Five charged spinless bosons on a sphere around a monopole

Five charged spinless bosons move on a continuous sphere of radius R = 0.2 bohr, pierced evenly by two flux quanta (all Landau levels, no Zeeman term). In units of R and ħ²/mR², and with kinetic momenta π, H = Σ½πᵢ² + ΣV over ten pairs, with V = 0.2/r along the chord r. E is the lowest level with L = 1.

Bounds are rounded outwards (lower ones down, upper ones up); a tiny safety margin can shift even round values. Gaps come from the printed numbers.

Shells l = 1, 2, 3, 4, … have energies 0.5, 2.5, 5.5, 9.5, … This symmetry first occurs in the configuration (1)⁵, and has 1, 1, 4, 2, 2, 5, 3, … multiplets at kinetic energies 2.5, 4.5, 6.5, 7.5, 8.5, 9.5, 10.5, … So r ≤ 2 gives E ≥ 2.5 + 10 × 0.1 = 3.5.

In Legendre polynomials 1/r = ΣPₖ and r = 4/3 − (4/5)P₁ − (4/21)P₂ − (4/45)P₃ − … By exchange symmetry and angular momentum J, that state and the first of some other symmetries have these numbers of pairs.
pair | J | ⟨1/r⟩ = ⟨P₀⟩ + ⟨P₁⟩ + … | ⟨r⟩ | L = 1 | L = 3 | L = 5 | L = 0
(1)², symmetric | 0 | 1 − 1/2 + 1/10 = 3/5 | 12/7 | 14/3 | 3 | 0 | 7/3
(1)², symmetric | 2 | 1 + 1/4 + 1/100 = 63/50 | 198/175 | 16/3 | 7 | 10 | 11/3
(1)(2), symmetric | 1 | 1 − 1/5 − 1/5 + 3/35 = 24/35 | 32/21 | 0 | 0 | 0 | 14/5
(1)(2), symmetric | 3 | 1 + 7/15 + 3/35 + 1/245 = 1144/735 | 416/441 | 0 | 0 | 0 | 6/5
For L = 1, first order is 2.5 + 0.2 × (2.8000 + 6.7200), so E ≤ 4.405. Bazley's V ≥ Π(ΠV⁻¹Π)⁻¹Π, with Π projecting on this configuration, puts 1/⟨r⟩ for ⟨1/r⟩, giving 2.5 + 0.2 × (2.7222 + 4.7138) ≈ 3.987. The untouched levels start at 4.5, so E ≥ 3.987.

Projecting V + c on all products under a kinetic cut leaves the others above cut − 10c. For example 1/(V + 1.6) ≈ 0.561 − 0.0498P₁ − 0.0408P₂ − 0.0345P₃ − … Against Rayleigh–Ritz there, relative to the Coulomb shift 1.87:
cut | multiplets | c | lower | upper | gap | time
6.5 | 2 | 0.2 | 4.163 | 4.396 | 12% | 30 ms
9.5 | 10 | 0.5 | 4.242 | 4.381 | 7.4% | 0.095 s
12.5 | 28 | 0.8 | 4.273 | 4.376 | 5.5% | 0.20 s
16.5 | 60 | 1.2 | 4.294 | 4.373 | 4.2% | 0.53 s
20.5 | 121 | 1.6 | 4.307 | 4.371 | 3.4% | 2.1 s
At the last cut c = 0 would give 4.246. Altogether 4.307 ≤ E ≤ 4.371. In the trial state's main configurations, the projected (and trial) state has weight 0.994 (0.992) in (1)⁵, 0.003 (0.004) in (1)⁴(2) and 0.002 (0.003) in (1)³(2)², and its pairs average P₁ ≈ −0.112 (−0.113), P₂ ≈ 0.041 (0.039) and P₃ ≈ −0.004 (−0.005).

The same method encloses those other symmetries' lowest levels.
symmetry | first in | first order | lowest level | against E
L = 3 | (1)⁵ | 2.5 + 0.2 × (1.8000 + 8.8200) ≈ 4.624 | [4.466, 4.549] | 0.095 to 0.242 above
L = 5 | (1)⁵ | 2.5 + 0.2 × (12.6000) ≈ 5.020 | [4.776, 4.873] | 0.405 to 0.566 above
L = 0 | (1)⁴(2) | 4.5 + 0.2 × (1.4000 + 4.6200 + 1.9200 + 1.8678) ≈ 6.462 | [6.350, 6.435] | 1.979 to 2.128 above